Weighted clusters for the spin-1/2 XXZ model on the bilayer J₁–J₂ square lattice, J = (1, 1, 1), Δ = 1.5

Spins 1/2 sit on the infinite bilayer J₁–J₂ square lattice. Its 2D cell has two sites (A1, A2), and A1(1,0) is A1 shifted by (1,0) cells. Each cell's nine bonds form three symmetry classes:
class 1, J₁ = 1: A1–A1(1,0), A1–A1(0,1), A2–A2(1,0), A2–A2(0,1) (in a layer, making separate nets)
class 2, J₂ = 1: A1–A1(1,1), A1–A1(1,−1), A2–A2(1,1), A2–A2(1,−1) (in a layer, making separate nets)
class 3, J₃ = 1: A1–A2 (rungs, making dimers)
H = Σ J (SˣᵢSˣⱼ + SʸᵢSʸⱼ + Δ SᶻᵢSᶻⱼ) counts each bond once, with Δ = 1.5 and ħ = 1. Bound the ground-state energy per site, e.

Bounds are rounded outwards (lower ones down, upper ones up), and a tiny safety margin can shift even round values. Unless stated otherwise, gaps and percentages come from the printed numbers.

Let t₁, t₂, t₃ be the means of ⟨SˣSˣ + SʸSʸ⟩ over each class and z₁, z₂, z₃ those of ⟨SᶻSᶻ⟩ over each class. Then e = 2t₁ + 2t₂ + 0.5 t₃ + 3z₁ + 3z₂ + 0.75 z₃. One bond splits by its total Sᶻ, with levels −0.875, 0.125, 0.375. Term by term, e ≥ −(9/2) × 0.875 = −3.9375.

Any state bounds e from above. These repeat a unit along the given cell vectors, perhaps with commuting or disjoint gates on top, so that interval arithmetic can evaluate them on the infinite lattice.
optimized unit | repeated by | e ≤
four unentangled spins | (1,0) (0,2) | −0.9375 + 10⁻⁶
four spins with 18 commuting gates exp(−iθSᶻSᶻ), one a bond, in local axes | (1,0) (0,2) | −1.0534
one 16-site cluster | (3,−2) (1,2) | −1.0134
one 16-site cluster joined by four 4-site gates | (3,−2) (1,2) | −1.0399

For Anderson's cluster bound, spread one cell's total couplings, 4 for t₁, 4 for t₂, 1 for t₃, 6 for z₁, 6 for z₂ and 1.5 for z₃, over the matching terms in a cluster, to make an operator W. Averaged over its symmetry copies, ⟨W⟩ = 2e in the ground state, so e ≥ λ/2 for its lowest eigenvalue λ. The weights can be tuned, and other terms added with weights that cancel over equivalent places, since neither changes that average. These are six of 49 clusters tried with tuned weights, each the best trade-off of bound and simplicity in its size range, except IV, picked as a weaker contrast:
I, a triangle with three of its 15 neighbours: A1, A1(1,0), A1(0,−1), A1(1,−1), A2, A1(−1,1)
II, a triangle with four of its 15 neighbours: A1, A1(1,0), A1(0,−1), A1(1,−1), A2, A1(1,1), A1(−1,−1)
III, A1 with its nine neighbours: A1, A2, A1(1,0), A1(−1,0), A1(0,1), A1(0,−1), A1(1,1), A1(1,−1), A1(−1,1), A1(−1,−1)
IV, a class-3 bond with eight of its 16 neighbours: A1, A2, A1(1,0), A1(−1,0), A1(0,1), A1(0,−1), A2(1,0), A2(−1,0), A2(0,1), A2(0,−1)
V, A1 with its nine neighbours and two further sites: A1, A1(−1,0), A1(1,0), A1(0,1), A1(0,−1), A1(−1,1), A1(−1,−1), A2, A1(1,1), A1(1,−1), A1(0,2), A1(0,−2)
VI, A1 with its nine neighbours and four further sites: A1, A2, A1(1,0), A1(−1,0), A1(0,1), A1(0,−1), A1(1,1), A1(1,−1), A1(−1,1), A1(−1,−1), A1(2,0), A1(−2,0), A1(0,2), A1(0,−2)

The table has certified lower bounds on e, with the number of free weights in brackets. The gap is from a row's best bound to the best trial state's energy, relative to that energy's magnitude, 1.0534.
cluster | sites | bonds by class | equal weights | tuned weights | added pair terms | added four-site terms | gap | seconds
I | 6 | 4+3+1 | −1.5189 | −1.3500 (6) | −1.3462 (8) | −1.3428 (13) | 27% | 0.3
II | 7 | 6+4+1 | −1.4063 | −1.2419 (8) | −1.2384 (10) | −1.2286 (33) | 17% | 0.4
III | 10 | 12+8+1 | −1.2945 | −1.1525 (4) | −1.1481 (6) | −1.1361 (38) | 7.9% | 2
IV | 10 | 8+8+5 | −1.3589 | −1.3287 (2) | none free | −1.3287 (3) | 26% | 1
V | 12 | 14+12+1 | −1.3837 | −1.1405 (12) | −1.1188 (26) | not run | 6.2% | 6
VI | 14 | 16+16+1 | −1.3657 | −1.1308 (8) | −1.1135 (16) | not run | 5.7% | 7
On VI, tuned weights close 75% of the gap from −1.3657 and added pair terms 5.5%. The 7 sites of II beat the 10 of IV by 0.1001.

Number the sites of V from 1 to 12. Each row's terms share its weight evenly.
for | terms | equal weight | mean in a ground state of that W | tuned weight
t₁ | 1–2, 1–3 | 4/7 | 0.033 | 1.4
t₁ | 1–4, 1–5 | 4/7 | −0.044 | 1.381
t₁ | 2–6, 2–7, 3–9, 3–10 | 8/7 | −0.125 | 0.6
t₁ | 4–6, 4–9, 5–7, 5–10 | 8/7 | 0.058 | 0.607
t₁ | 4–11, 5–12 | 4/7 | −0.129 | 0.012
t₂ | 1–6, 1–7, 1–9, 1–10 | 4/3 | −0.078 | 3.281
t₂ | 2–4, 2–5, 3–4, 3–5 | 4/3 | −0.229 | 0.278
t₂ | 6–11, 7–12, 9–11, 10–12 | 4/3 | −0.227 | 0.441
t₃ | 1–8 | 1 | −0.361 | 1
z₁ | 1–2, 1–3 | 6/7 | 0.099 | 1.625
z₁ | 1–4, 1–5 | 6/7 | −0.105 | 1.635
z₁ | 2–6, 2–7, 3–9, 3–10 | 12/7 | −0.152 | 1.36
z₁ | 4–6, 4–9, 5–7, 5–10 | 12/7 | 0.141 | 1.372
z₁ | 4–11, 5–12 | 6/7 | −0.146 | 0.008
z₂ | 1–6, 1–7, 1–9, 1–10 | 2 | −0.136 | 5.779
z₂ | 2–4, 2–5, 3–4, 3–5 | 2 | −0.184 | 0.254
z₂ | 6–11, 7–12, 9–11, 10–12 | 2 | −0.200 | −0.033
z₃ | 1–8 | 1.5 | −0.234 | 1.5
Equal weights let z₁ be −0.152 on 2–6 but 0.141 on the equivalent 4–6. Tuning gives these two terms the weights 0.340 and 0.343, and both means become −0.005 in a mixture of the tuned W's lowest states. For total Sᶻ = 0, 1, 2, 3, 4, W's lowest levels are −2.2594, −2.2812, −2.2810, −2.2772, −2.2548, and no other sector goes below the least of them. With these rounded weights, interval Cholesky factorization proves W ≥ −2.2812, so e ≥ −1.1406. The table's −1.1405 comes from a separate certificate, with the weights tuned to seven decimals.

That optimum still tells apart operators that the lattice makes equivalent. Added terms equalize the sets (a), (b) and (c) in turn, each the best of up to four tried, using eight of the 14 further free weights.
set | added terms | mean just before its turn | weight
(a) | Sᶻ₁Sᶻ₁₁, Sᶻ₁Sᶻ₁₂ | 0.163 | −1.342
(a) | Sᶻ₂Sᶻ₃ | 0.178 | 0.019
(a) | Sᶻ₄Sᶻ₅ | 0.182 | 0.012
(a) | Sᶻ₆Sᶻ₇, Sᶻ₉Sᶻ₁₀ | 0.208 | 0.689
(a) | Sᶻ₆Sᶻ₉, Sᶻ₇Sᶻ₁₀ | 0.208 | 0.622
(b) | Sᶻ₂Sᶻ₉, Sᶻ₂Sᶻ₁₀, Sᶻ₃Sᶻ₆, Sᶻ₃Sᶻ₇ | 0.005 | 0.166
(b) | Sᶻ₂Sᶻ₁₁, Sᶻ₂Sᶻ₁₂, Sᶻ₃Sᶻ₁₁, Sᶻ₃Sᶻ₁₂ | −0.021 | −0.58
(b) | Sᶻ₄Sᶻ₁₀, Sᶻ₅Sᶻ₉, Sᶻ₅Sᶻ₆, Sᶻ₄Sᶻ₇ | 0.005 | 0.414
(c) | SˣSˣ + SʸSʸ on 2–9, 2–10, 3–6, 3–7 | 0.050 | 0.043
(c) | SˣSˣ + SʸSʸ on 2–11, 2–12, 3–11, 3–12 | −0.010 | −0.16
(c) | SˣSˣ + SʸSʸ on 4–7, 4–10, 5–6, 5–9 | 0.055 | 0.117
The 18 earlier weights are now 1.494, 1.45, 0.477, 0.553, 0.026, 3.342, 0.291, 0.367, 1, 1.948, 1.904, 1.309, 1.21, −0.371, 6.437, 0.531, −0.968, 1.5. With this rounding, W ≥ −2.2409, so e ≥ −1.1205, a gain of 0.0201. With unrounded weights, the three steps bring 68%, 19% and 13% of the gain. The table's −1.1188 comes from a separate certificate, with all 26 free weights tuned to seven decimals.

The best lower bound is the table's entry for VI with added pair terms, whose certificate isn't printed. So −1.1135 ≤ e ≤ −1.0534, which is 0.1159 to 0.1760 below the unentangled state's −0.9375.
uncertified mean | optimum of cluster VI | best trial state | difference × coefficient in e
t₁ | −0.0313 | −0.0193 | 0.0240
t₂ | −0.1210 | −0.0645 | 0.1130
t₃ | −0.1387 | −0.0731 | 0.0328
z₁ | −0.0071 | −0.0012 | 0.0177
z₂ | −0.1881 | −0.2253 | −0.1116
z₃ | −0.2054 | −0.2264 | −0.0158
The last column adds up to 0.0601, which is cluster VI's gap.

Retuning cluster V, without added terms, at other values of Δ gives these bounds, beside some of its uncertified means:
Δ | e ≥ | z₁ | z₂ | z₃
0 | −0.7495 | −0.003 | −0.05 | −0.06
0.5 | −0.8212 | −0.01 | −0.05 | −0.07
1 | −0.9159 | −0.02 | −0.11 | −0.12
2 | −1.4073 | −0.003 | −0.22 | −0.23
2.5 | −1.6912 | −0.002 | −0.23 | −0.23
3.5 | −2.2820 | −0.001 | −0.24 | −0.24
Used as a trial state at another Δ, the original ground state has energy e + (2z₁ + 2z₂ + 0.5 z₃)(Δ − 1.5), which can't be below that row's bound. Since e ≤ −1.0534, Δ = 3.5 gives 2z₁ + 2z₂ + 0.5 z₃ ≥ (−2.2820 + 1.0534)/2 ≥ −0.615 and Δ = 1 gives 2z₁ + 2z₂ + 0.5 z₃ ≤ (−0.9159 + 1.0534)/(−0.5) ≤ −0.275.